Onsager's bound for Es

In atomic units and in the continuum, 99 electrons around a fixed charge 99 have H = Σ (pᵢ²/2 − 99/rᵢ) + Σ 1/rᵢⱼ, with 4851 pairs. Bound the lowest energy E.

Final and intermediate bounds are rounded outwards (lower ones down, upper ones up), with their coefficients rounded in the safe direction. Gaps and percentages come from the printed numbers.

1. Bare shells. The repulsion is positive and can be dropped. The levels −9801/(2n²), with 2n² places each, fill as 2, 8, 18, 32, 39, so E ≥ −(9801/2)·(2 + 8/4 + 18/9 + 32/16 + 39/25) ≥ −46850.

2. Screened shells. Let v = δ/(e^(δr) − 1). Lowering the centrifugal 1/r² to v² + δv makes −99v solvable (Eckart), with levels −(99/n − nδ/2)²/2 for all ℓ < n. Once n²δ ≥ 198 a level counts as 0, which is higher. Their filled sum is at least
S = −(99 − δ/2)² − 4(99/2 − δ)² − 9(33 − 3δ/2)² − 16(99/4 − 2δ)² = −39204 + 2970δ − 177δ²/2, if δ ≥ 7.92, which unbinds n = 5 and leaves 39 of the 99 at zero energy.
A cloud with potential Q(1/r − v) turns p²/2 − 99/r into Q/99 of the screened operator plus 1 − Q/99 of the bare one, and each is filled separately.

3. Onsager's inequality. The kernel (1 − e^(−μr))/r < 1/r is positive definite, and completing its square about a potential u(r)/r with u(0) = 0 gives Σ 1/rᵢⱼ ≥ Σ u(rᵢ)/rᵢ − ½∫(u′² + u″²/μ²)dr − 99μ/2. For u = Q(1 − rv) the integral term is Q²(δ + δ³/(5μ²))(15 − π²)/36, and (15 − π²)/36 < 1/7. The best μ/δ is near (4Q²/3465)^(1/3). The rows show the best Q from a scan of integers, and a few others.
Q = 49, μ = 1.4δ: E ≥ (49/99)S − (50/99)·46850 − (2401/7 + 2401/(35·1.4²) + 99·1.4/2)δ ≥ −43070 + 1022δ − 43.81δ², at least −37120 for δ = 12.
Q = 74, μ = 1.8δ: E ≥ (74/99)S − (25/99)·46850 − (5476/7 + 5476/(35·1.8²) + 99·1.8/2)δ ≥ −41140 + 1300δ − 66.16δ², at least −34760 for δ = 9.8.
Q = 99, μ = 2.2δ: E ≥ S − (9801/7 + 9801/(35·2.2²) + 99·2.2/2)δ ≥ −39210 + 1403δ − 88.5δ², at least −33650 for δ = 8.0.

4. A trial state. For this bound, take the filling 1s² 2p⁶ 2s² 3d¹⁰ 3s² 3p⁶ 4f¹⁴ 4s² 4p⁶ 4d¹⁰ 5g¹⁸ 5s² 5p⁶ 5d¹⁰ 5f³, which needn't be the atom's own. Average over determinants and drop exchange. By Newton's theorem each pair repels by at most ⟨1/r⟩ of its later member, so each subshell sees a point charge Z* and can be hydrogenic. Within a nodeless one there is a further factor 1 − C(4n, 2n)/16ⁿ, at most 5/8 for 1s, 0.73 for 2p, 0.78 for 3d, 0.81 for 4f and 0.83 for 5g. Some combination of hydrogenic 4f and 5f is orthogonal to the 4f already chosen, and serves as 5f with energy at most −Z*²/50; likewise for 2s, 3s, 3p, 4s, 4p, 4d, 5s, 5p and 5d.
1s²: Z* = 99 − 5/16 = 98.6875, energy −2·98.6875²/2 ≤ −9739
2p⁶: Z* = 99 − 2 − 2.5·0.73 = 95.175, energy −6·95.175²/8 ≤ −6793
2s²: Z* = 99 − 8 − 0.5 = 90.5, energy −2·90.5²/8 ≤ −2047
3d¹⁰: Z* = 99 − 10 − 4.5·0.78 = 85.49, energy −10·85.49²/18 ≤ −4060
3s²: Z* = 99 − 20 − 0.5 = 78.5, energy −2·78.5²/18 ≤ −684
3p⁶: Z* = 99 − 22 − 2.5 = 74.5, energy −6·74.5²/18 ≤ −1850
4f¹⁴: Z* = 99 − 28 − 6.5·0.81 = 65.735, energy −14·65.735²/32 ≤ −1890
4s²: Z* = 99 − 42 − 0.5 = 56.5, energy −2·56.5²/32 ≤ −199
4p⁶: Z* = 99 − 44 − 2.5 = 52.5, energy −6·52.5²/32 ≤ −516
4d¹⁰: Z* = 99 − 50 − 4.5 = 44.5, energy −10·44.5²/32 ≤ −618
5g¹⁸: Z* = 99 − 60 − 8.5·0.83 = 31.945, energy −18·31.945²/50 ≤ −367
5s²: Z* = 99 − 78 − 0.5 = 20.5, energy −2·20.5²/50 ≤ −16
5p⁶: Z* = 99 − 80 − 2.5 = 16.5, energy −6·16.5²/50 ≤ −32
5d¹⁰: Z* = 99 − 86 − 4.5 = 8.5, energy −10·8.5²/50 ≤ −14
5f³: Z* = 99 − 96 − 1 = 2, energy −3·2²/50 = −0.24
The sum is −28825.24, and rounding up, E ≤ −28820.

Result: −33650 ≤ E ≤ −28820. Relative to the trial state's total binding, 28820, the gaps are 62.6% (no repulsion) and 16.8% (Onsager). Screening with Q = 99 closes 73.2% of the first gap.

Uncertified slack: at Q = 99 and δ = 8.0 the true one-particle levels are 1s² −4513, 2s² −861, 2p⁶ −856, 3s² −221, 3p⁶ −215, 3d¹⁰ −205, 4s² −38, 4p⁶ −34, 4d¹⁰ −26, 4f¹⁴ −11, with 39 left near zero. They sum to about −20360, against S ≈ −21108, so step 2 loses 748. A numerical mean field with exchange gives −30545, which is 1725 below the trial bound. That leaves 2357 of the gap 4830 to Onsager's step and that estimate's own error.